Casimir bounds for Fe₈Ni₂ as a 10-site fragment of the simple cubic lattice

Sites 1, 2, 3, 4, 6, 8, 9, 10 are Fe³⁺ (s = 5/2); sites 5, 7 are Ni²⁺ (s = 1). H = Σ J Sᵢ·Sⱼ over 14 bonds (model values, cm⁻¹):
J = 50 on 1–2, 1–4, 2–3, 2–6, 4–8, 6–9, 8–9, 9–10
J = 40 on 1–5, 3–7, 5–6, 5–8, 6–7, 7–10
Bound E₀, the lowest of its 1.5×10⁷ energies, by splitting H into solvable pieces.

Bounds, including those in the coupled state's steps, are rounded outwards (lower ones down, upper ones up). Gaps, the slack and its shares come from the printed numbers.

If H is a sum of pieces, E₀ is at least the sum of their lowest eigenvalues. S(A) sums the spins on the sites A, so S(A)² = Σ s(s+1) + 2Σ Sᵢ·Sⱼ. Two such spins of sizes a and b, coupled to c (written a ⊗ b → c), have S(A)·S(B) = [c(c+1) − a(a+1) − b(b+1)]/2. Images are under (1 8)(2 9)(3 10).

Minimizing each bond, E₀ ≥ −8×50×(5/2)×(5/2 + 1) − 6×40×1×(5/2 + 1) = −4340. That would need S₂·S(1,3,6) = −3×8.75 = −26.25, below its minimum −21.25.

A star is a site with some of its neighbours. A linear program shares the couplings among stars:
  50 S₂·S(1,3,6) ≥ −50×(5/2)×(15/2 + 1) = −1062.5; likewise S₉·S(6,8,10)
  40 S₅·S(1,6,8) ≥ −40×1×(15/2 + 1) = −340
  40 S₇·S(3,6,10) ≥ −40×1×(15/2 + 1) = −340
  50 S₄·S(1,8) ≥ −50×(5/2)×(5 + 1) = −750
So E₀ ≥ −2×1062.5 − 340 − 340 − 750 = −3555. Bicliques such as S(1,6)·S(2,5) gain nothing.

Any state's mean energy bounds E₀ from above. A collinear state with 2, 4, 5, 7, 9 down satisfies every bond and gives −8×312.5 − 6×100 = −3100. In a coupled state Sᵢ acts as gᵢS(A) (projection theorem), with g = 1 at first. Joining A to B adds the energy K times the product S(A)·S(B), where K = Σ J gᵢgⱼ over the bonds between them:
  Align S(1,3,6) to 15/2: g = 1/3.
  Align S(4,5) to 7/2: g = 2/7 for s = 1 and 5/7 for s = 5/2.
  Align S(7,9) to 7/2: g = 2/7 for s = 1 and 5/7 for s = 5/2.
  S(1,3,6) with S₂, 15/2 ⊗ 5/2 → 5: product (30 − 63.75 − 8.75)/2 = −21.25, K = 3×50×(1/3) = 50, energy −1062.5; g scales by (63.75 − 21.25)/30 = 17/12 and −5/12.
  S(1,2,3,6) with S₈, 5 ⊗ 5/2 → 15/2: product (63.75 − 30 − 8.75)/2 = 12.5, K = 0, energy 0; g scales by (30 + 12.5)/63.75 = 2/3 and 1/3.
  S(1,2,3,6,8) with S(4,5), 15/2 ⊗ 7/2 → 4: product (20 − 63.75 − 15.75)/2 = −29.75, K = 50×(17/54)×(5/7) + 2×40×(2/7)×(17/54) + 50×(1/3)×(5/7) + 40×(2/7)×(1/3) = 6455/189, energy < −1016.06; g scales by (63.75 − 29.75)/20 = 17/10 and −7/10.
  S(1…6,8) with S₁₀, 4 ⊗ 5/2 → 13/2: product (48.75 − 20 − 8.75)/2 = 10, K = 0, energy 0; g scales by (20 + 10)/48.75 = 8/13 and 5/13.
  S(1…6,8,10) with S(7,9), 13/2 ⊗ 7/2 → 3: product (12 − 48.75 − 15.75)/2 = −26.25, K = 2×40×(2/7)×(578/1755) + 50×(578/1755)×(5/7) + 50×(68/195)×(5/7) + 40×(2/7)×(5/13) + 50×(5/13)×(5/7) > 49.8762, energy < −1309.25.
So E₀ ≤ −1062.5 − 1016.06 − 1309.25 < −3387.8, with S = 3.

method | certified E₀ | relative gap to −3474.7
14 bonds | ≥ −4340.0 | 25%
+ 38 stars | ≥ −3555.0 | 2.3%
+ 5 bicliques | ≥ −3555.0 | 2.3%
+ mixtures of S(A)², S(B)², S(A)·S(B) (1 s) | ≥ −3555.0 | 2.3%
SDP, ⟨O†O⟩ ≥ 0 for O linear in the spins (27 moments, <0.1 s) | ≥ −4504.0 | 30%
SDP, O quadratic (576 moments, 0.5 s) | ≥ −3479.8 | 0.15%
collinear | ≤ −3100.0 | 11%
coupled | ≤ −3387.8 | 2.5%
matrix-product state (80 multiplets kept, S = 3, 3 s) | ≤ −3474.7 | 0

Uncertified ⟨Sᵢ·Sⱼ⟩, averaged over images, in the matrix-product state (coupled state in brackets): −6.80 (−6.81) on 1–2, −7.25 (−6.89) on 1–4, −2.77 (−2.75) on 1–5, −7.21 (−7.15) on 2–3, −6.83 (−6.63) on 2–6, −2.82 (−2.68) on 3–7, −2.75 (−2.68) on 5–6, −2.71 (−2.47) on 6–7. The last split's slack, −3474.7 + 3555 = 80.3, divides among its pieces by how far their means in that state (from unrounded correlations) exceed their minima:
piece | mean | minimum | share with images
50 S₂·S(1,3,6) | −1042 | −1062.5 | 51%
50 S₄·S(1,8) | −725.4 | −750 | 31%
40 S₅·S(1,6,8) | −331.3 | −340 | 11%
40 S₇·S(3,6,10) | −334.2 | −340 | 7%